Ground-state phase diagram of the hard-core lattice gas on the edge-centred cubic lattice

The infinite edge-centred cubic lattice consists of the integer points (x, y, z) with no odd coordinate (type A) or one (type B), with metric R² = x² + y² + z². Each site has an occupation n = 0 or 1, and H = Σ V nᵢnⱼ − Σ μ nᵢ, counting each pair once, with couplings labelled by symmetry class. No two particles may form a pair of class 1.

class | R² | example | pairs per site
1 | 1 | (0,0,0) to (1,0,0), A–B | 3/2
2 | 2 | (1,0,0) to (0,1,0), B–B | 3
3 | 4 | (0,1,0) to (2,1,0), B–B, no site at its midpoint | 3/2

Bound the ground-state energy per site, E₀, for all real V₂, V₃, μ_A and μ_B.

With spatial averages θ = ⟨n⟩ and P = ⟨nᵢnⱼ⟩, the energy per site is E = −(1/4)μ_A θ_A − (3/4)μ_B θ_B + 3V₂P₂ + (3/2)V₃P₃. An inequality that holds in every state of a small cluster can be averaged over all the cluster's symmetry images. That makes it a linear constraint on these moments in any configuration, periodic or not. Below, a, b, c, … are the values on a cluster's sites, in order, and brackets give the classes of their pairs.

On the pair a (0,1,0), b (2,1,0) [types BB; in class 3], L₁ = ⟨b(1−a)⟩ = θ_B − P₃ ≥ 0.
On the sites of L₁, L₂ = ⟨(1−a)(1−b)⟩ = 1 − 2θ_B + P₃ ≥ 0.
On the right triangle a (1,0,0), b (0,1,0), c (2,1,0) [types BBB; ab, ac in class 2; bc in 3], the integer N = b+c−a has ⟨N⟩ = θ_B and ⟨N²⟩ = 3θ_B − 4P₂ + 2P₃, so N(N−1) ≥ 0 gives L₃ = θ_B − 2P₂ + P₃ ≥ 0.
On (0,0,0), (1,0,0), (0,1,0) [types ABB; ab, ac excluded; bc in 2], (a+b+c−1)(a+b+c−2) ≥ 0 gives L₄ = 1 − θ_A − 2θ_B + P₂ ≥ 0.
On the tetrahedron a (0,0,0), b (1,0,0), c (0,1,0), d (0,0,1) [types ABBB; ab, ac, ad excluded; bc, bd, cd in 2], N = a+b+c+d has ⟨N⟩ = θ_A + 3θ_B and ⟨N²⟩ = θ_A + 3θ_B + 6P₂, so (N−1)(N−2) ≥ 0 gives L₅ = 1 − θ_A − 3θ_B + 3P₂ ≥ 0.
On the square a (1,0,0), b (0,1,0), c (2,1,0), d (1,2,0) [types BBBB; ab, ac, bd, cd in 2; ad, bc in 3], N = a+b+c+d has ⟨N⟩ = 4θ_B and ⟨N²⟩ = 4θ_B + 8P₂ + 4P₃, so (N−1)(N−2) ≥ 0 gives L₆ = 1 − 4θ_B + 4P₂ + 2P₃ ≥ 0.
On the sites of L₆, N = a+b+c+d has ⟨N⟩ = 4θ_B and ⟨N²⟩ = 4θ_B + 8P₂ + 4P₃, so (N−2)(N−3) ≥ 0 gives L₇ = 3 − 8θ_B + 4P₂ + 2P₃ ≥ 0.

These, with the obvious θ_A ≥ 0, P₂ ≥ 0 and P₃ ≥ 0, enclose a polytope with 13 vertices. As E is linear, its least value at a vertex bounds E₀ from below.

vertex | k with Lₖ = 0 | θ_A | θ_B | P₂ | P₃ | E
I | 1, 3, 4, 5 | 1 | 0 | 0 | 0 | −μ_A/4
II | 1, 2, 3, 4 | 0 | 1 | 1 | 1 | (12V₂ + 6V₃ − 3μ_B)/4
III | 1, 4, 5 | 0 | 2/3 | 1/3 | 2/3 | (2V₂ + 2V₃ − μ_B)/2
IV | 1, 5 | 0 | 1/3 | 0 | 1/3 | (2V₃ − μ_B)/4
V | 1, 3 | 0 | 0 | 0 | 0 | 0
VI | 4, 5, 7 | 0 | 2/3 | 1/3 | 1/2 | (4V₂ + 3V₃ − 2μ_B)/4
VII | 2, 3, 6, 7 | 0 | 1/2 | 1/4 | 0 | (6V₂ − 3μ_B)/8
VIII | 5, 6 | 0 | 1/3 | 0 | 1/6 | (V₃ − μ_B)/4
IX | 2, 3, 4, 5, 6, 7 | 1/4 | 1/2 | 1/4 | 0 | (12V₂ − μ_A − 6μ_B)/16
X | 5, 6, 7 | 0 | 1/2 | 1/6 | 1/6 | (4V₂ + 2V₃ − 3μ_B)/8
XI | 5, 6 | 1/4 | 1/4 | 0 | 0 | (−μ_A − 3μ_B)/16
XII | 2, 4, 7 | 0 | 3/4 | 1/2 | 1/2 | (24V₂ + 12V₃ − 9μ_B)/16
XIII | 6 | 0 | 1/4 | 0 | 0 | −3μ_B/16

Periodic structures realize these:
I: particles on type A and vacancies on type B.
II: vacancies on type A and particles on type B.
III: particles only where x + z ≡ 1 mod 2 (4-site cell, space group P4/mmm).
IV: particles only where z ≡ 1 mod 2 (4-site cell, space group P4/mmm).
V: the empty lattice.
VI: particles only at (0,1,0), (0,0,1), (1,0,2), (0,0,3), with periods (2,0,0), (0,2,0), (0,0,4) (8-site cell, space group P4₂/mmc).
VII: particles only where x + y − z ≡ 1 mod 4 (8-site cell, space group R-3m).
VIII: particles only at (0,1,0), (1,0,2), with periods (2,0,0), (0,2,0), (0,0,4) (8-site cell, space group P4₂/mmc).
IX: particles only at (0,0,0), (2,1,0), (1,2,0), (2,0,1), (0,2,1), (1,0,2), (0,1,2), with periods (2,2,2), (2,−2,2), (−2,2,2) (16-site cell, space group Im-3m).
X: particles only at (0,1,0), (0,3,0), (0,0,1), (1,0,2), (1,2,2), (0,0,3), with periods (2,2,0), (2,−2,0), (2,0,4) (16-site cell, space group Fmmm).
XI: particles only at (0,0,0), (2,1,0), (2,3,0), (0,2,1), (1,0,2), (3,0,2), (2,2,2), (0,2,3), with periods (4,0,0), (0,4,0), (0,0,4) (32-site cell, space group Pm-3n).
XII: vacancies only at (0,0,0), (2,0,0), (2,1,0), (0,2,0), (2,2,0), (2,3,0), (0,0,1), (0,0,2), (2,0,2), (0,2,2), (1,2,2), (2,2,2), (3,2,2), (0,0,3), with periods (4,0,0), (0,4,0), (0,0,4) (32-site cell, space group Pm-3n).
XIII: particles only at (2,1,0), (2,3,0), (0,0,1), (1,2,2), (3,2,2), (0,0,3), with periods (4,0,0), (0,4,0), (0,0,4) (32-site cell, space group Pm-3n).

As all 13 are realized, the bound is always exact. A realized vertex is a ground state wherever no adjacent vertex (in brackets) is lower, for example:
XI: μ_B ≥ μ_A (I), 4V₃ + μ_A ≥ μ_B (VIII), 4V₂ ≥ μ_B (IX), μ_A ≥ 0 (XIII).
XII: 8V₂ + 4V₃ ≥ μ_B (II), μ_B ≥ 8V₂ (VI), μ_B ≥ 4V₂ + 4V₃ (VII), 3μ_B ≥ 12V₂ + 12V₃ + μ_A (IX).
XIII: μ_B ≥ 0 (V), 4V₂ ≥ μ_B (VII), 4V₃ ≥ μ_B (VIII), μ_A ≤ 0 (XI).

The last table starts from the box in which each moment has its own range, and admits the Lₖ by cluster size. It counts the region's vertices and those that a structure realizes. The searches whose results were kept took 0.03 s, with candidate clusters and inequalities already listed.

inequalities | vertices | realized | relative volume
none | 16 | 3 | 74.9
up to 2 sites | 12 | 3 | 18.7
up to 3 sites | 7 | 5 | 1.27
up to 4 sites | 13 | 13 | 1.00